Bending He₂H⁴⁺

In shape I: Nuclei 1–3, of charges 2, 1, 2, are fixed in the xy plane with R₁₂ = 1.1, R₂₃ = 1.65 and an angle of 60° at 2, which the x axis bisects. The angle opens to 90° in II, 120° in III, 150° in IV and 170° in V. An electron in ℝ³ has H = −½Δ − Σ Zᵢ/rᵢ in atomic units, Zᵢ being the 3 charges and rᵢ its distances to them. How do I, II, III, IV and V rank by the ground energy E, and by E + U with the nuclear repulsion U?

Bounds are rounded outwards (lower ones down, upper ones up). Differences and the percentage come from the printed bounds.

First, each one's point group, its repulsion, and the upper bound from an atomic orbital exp(−Zᵢrᵢ) on the best site:
I (Cs): U = 2/1.1 + 4/√2.1175 + 2/1.65 is in [5.77913, 5.77914]. Site 1 feels the potential 1/1.1 + 2/1.46 ≈ 2.28, and gives E ≤ −4.23.
II (Cs): U = 2/1.1 + 2/1.65 + 4/√3.9325 is in [5.04739, 5.04740]. Site 1 feels the potential 1/1.1 + 2/1.98 ≈ 1.92, and gives E ≤ −3.88.
III (Cs): U = 2/1.1 + 2/1.65 + 4/√5.7475 is in [4.69878, 4.69879]. Site 1 feels the potential 1/1.1 + 2/2.40 ≈ 1.74, and gives E ≤ −3.70.
IV (Cs): U = 2/1.1 + 2/1.65 + 4/2.660108 is in [4.53400, 4.53401]. Site 1 feels the potential 1/1.1 + 2/2.66 ≈ 1.66, and gives E ≤ −3.62.
V (Cs): U = 2/1.1 + 2/1.65 + 4/2.739955 is in [4.49018, 4.49019]. Site 1 feels the potential 1/1.1 + 2/2.74 ≈ 1.64, and gives E ≤ −3.60.

By Lieb's monotonicity theorem, E can't fall if none of the 3 distances shrinks.
E(I) ≤ E(II): going from one to the other stretches R₁₃ from 1.46 to 1.98.
E(II) ≤ E(III): going from one to the other stretches R₁₃ from 1.98 to 2.40.
E(III) ≤ E(IV): going from one to the other stretches R₁₃ from 2.40 to 2.66.
E(IV) ≤ E(V): going from one to the other stretches R₁₃ from 2.66 to 2.74.

Write E = −k²/2. Relative to −½Δ + k²/2, each k/rᵢ has the eigenvalue 1/n on the nth shell of Sturmians (hydrogen orbitals with exponent k) about its site. Raising these to 1/(N+1) past shell N can only strengthen the attraction, and dropping them only weaken it, so finite matrices enclose E (Birman–Schwinger). The table has these enclosures, and how many of the 10 pairs they order.
N | I | II | III | IV | V | by E | by E+U | time
2 | [−4.98, −3.69] | [−4.76, −3.22] | [−4.72, −2.99] | [−4.71, −2.89] | [−4.70, −2.87] | 0 | 0 | 50 ms
4 | [−4.62, −4.43] | [−4.22, −3.93] | [−4.06, −3.66] | [−3.99, −3.52] | [−3.98, −3.48] | 4 | 4 | 50 ms
6 | [−4.570, −4.502] | [−4.147, −4.050] | [−3.96, −3.82] | [−3.87, −3.71] | [−3.85, −3.68] | 7 | 7 | 0.1 s
8 | [−4.557, −4.523] | [−4.128, −4.081] | [−3.928, −3.865] | [−3.838, −3.763] | [−3.814, −3.735] | 9 | 8 | 0.2 s
12 | [−4.549, −4.536] | [−4.117, −4.099] | [−3.912, −3.889] | [−3.819, −3.792] | [−3.795, −3.766] | 9 | 9 | 2.9 s

N = 12 leaves open IV/V in E + U. The ground state is invariant under its point group, and the same shells give a floor ρ under the second invariant level. So an invariant Gaussian trial function with variance σ² has Temple's E ≥ ⟨H⟩ − σ²/(ρ − ⟨H⟩).
IV: 246 functions (2.6 s) give E ≤ ⟨H⟩ ≤ −3.808458 and σ² ≤ 0.000137; with ρ = −3.38, E(IV) ≥ −3.808458 − 0.000137/0.428458 ≥ −3.80878.
V: 246 functions (2.5 s) give E ≤ ⟨H⟩ ≤ −3.783583 and σ² ≤ 0.000145; with ρ = −3.37, E(V) ≥ −3.783583 − 0.000145/0.413583 ≥ −3.78394.

With the best bounds above, the differences in E are II − I in [0.419, 0.450], III − II in [0.187, 0.228], IV − III in [0.080, 0.104] and V − IV in [0.02451, 0.02520]. So I < II < III < IV < V. The widest enclosure is 3.1% of the least difference between I and V, 0.75206. The differences in E + U are IV − V in [0.01861, 0.01932], III − IV in [0.061, 0.085], II − III in [0.120, 0.162] and I − II in [0.281, 0.313]. So V < IV < III < II < I.